How a Zeeman field on O polarizes the rest of nitroxyl

Nitroxyl, HNO, lies in the yz plane, with z pointing from N to O and H on the +y side. It has N–H = 1.07 Å, N–O = 1.20 Å and ∠HNO = 109°. Ĥ is the Coulomb Hamiltonian of 12 electrons (4 more are frozen) in 9 orbitals: 3a′² 4a′² 5a′² 6a′² 1a″² 7a′² of Hartree–Fock (RHF) in cc-pVDZ, and the 3 virtual combinations closest to the STO-3G space. Its rounded integrals define a finite-basis problem, not the continuum one. Energies are in Eh, with totals counted from E(RHF) = −129.799 Eh. The Fock levels are 3a′ −1.532 (59% on O), 4a′ −0.982 (48% on N), 5a′ −0.738 (54% on O), 6a′ −0.659 (54% on O), 1a″ −0.591 (57% on O), 7a′ −0.417 (49% on O), 2a″ 0.162 (57% on N), 8a′ 0.499 (57% on H) and 9a′ 0.759 (54% on N). Percentages are uncertified weights of orbitals on atoms and, below, of vectors in excitations i → a of the RHF determinant (only the largest are listed).

ψ is the lowest of 1316 ¹A′ states (in Cs), with energy E₀. Let O_b be the valence spin S_z on atom b, in Löwdin-orthogonalized projections of the valence STO-3G functions. Adding −εO_a to Ĥ, where a is O, changes ⟨O_b⟩ by εR_b to first order. Bound R_b, first when b is N. Bounds are rounded outwards. Widths are taken from the printed bounds; other table entries, intermediate steps and diagnostics use unrounded values.

As an exception, the self-response's ratio to the uncoupled one comes from the printed numbers. Its range is rounded outwards.

R_b = 2⟨f|K⁻¹|g⟩, where K = Ĥ − E₀, and f and g are O_aψ and O_bψ, both triplets. An untimed diagonalization, then verified, supplies ψ and the gap in K ⪰ Δ for each symmetry in which f has a part:
symmetry | states | lowest state | Δ | f consists of | ‖f‖ | ‖g‖ | ⟨f, g⟩
³A′ | 1680 | 96% 1a″ → 2a″ | 0.240 | 51% 1a″ → 2a″ and 25% 3a′ → 9a′ | 0.5728 | 0.6895 | −0.3268

For any x and y, with residuals r = f − Kx and s = g − Ky, J = ⟨f, y⟩ + ⟨x, s⟩ is off by ⟨r|K⁻¹|s⟩. As ‖2K⁻¹ − 1/Δ‖ ≤ 1/Δ, R_b lies in 2J + (⟨r, s⟩ ± ‖r‖‖s‖)/Δ (Barnsley–Robinson). With x = y = 0 this is (−0.3268 ± 0.5728×0.6895)/0.240 ≈ [−3.01, 0.29]. Taking x = f/ω, with f's mean excitation energy ω = 0.633, and y likewise, gives −1.0284 + (−0.2275 ± 0.4781×0.5014)/0.240 ≈ [−2.98, −0.97]. Later rows make J stationary in larger spaces: the span of O_cψ over all atoms c, or excitations of the determinant. Widths are relative to the uncertified R_b = −1.84.
x and y | dimension | ms | 2J | centre shift | ± | R_b | relative width | R_a
x = y = 0 | 0 | 10 | 0 | −1.362 | 1.646 | [−3.01, 0.29] | 179% | [0.00, 2.74]
x ∝ f, y ∝ g | 1 | 21 | −1.028 | −0.948 | 0.999 | [−2.98, −0.97] | 109% | [1.03, 2.95]
span of all O_cψ | 2 | 17 | −1.028 | −0.942 | 0.995 | [−2.97, −0.97] | 109% | [1.03, 2.95]
singles | 11 | 40 | −1.451 | −1.517 | 1.768 | [−4.74, −1.19] | 193% | [1.44, 4.49]
up to doubles | 107 | 43 | −1.487 | −1.455 | 1.683 | [−4.63, −1.25] | 184% | [1.49, 4.34]
up to triples | 502 | 49 | −1.833 | −0.069 | 0.094 | [−2.00, −1.80] | 11% | [1.82, 1.99]
up to quadruples | 1147 | 130 | −1.837 | −0.042 | 0.052 | [−1.94, −1.82] | 6.5% | [1.833, 1.911]
up to quintuples | 1590 | 250 | −1.84213 | 0.000039 | 0.000154 | [−1.84225, −1.84193] | 0.017% | [1.83804, 1.83822]

The 2 vectors made from the correlated ψ give an interval 1.7 times narrower than the 107 excitations of the determinant.

For all atoms, beside the uncertified sum over uncoupled RHF orbitals:
b | bonds from O | ⟨f, g⟩ | uncoupled | x ∝ f, y ∝ g | span of all O_cψ | up to quintuples | first of all the trial spaces to fix the sign
O | 0 | 0.3281 | 0.472 | [1.03, 2.95] | [1.03, 2.95] | [1.83804, 1.83822] | x ∝ f, y ∝ g
N | 1 | −0.3268 | −0.456 | [−2.98, −0.97] | [−2.97, −0.97] | [−1.84225, −1.84193] | x ∝ f, y ∝ g
H | 2 | −0.0013 | −0.016 | [−0.34, 0.31] | [−0.34, 0.31] | [0.00376, 0.00416] | up to quintuples

The signs provably alternate with the number of bonds. The uncoupled estimate has the wrong sign at H. By the best bounds on R_a, the self-response is 3.89 to 3.90 times the uncoupled one.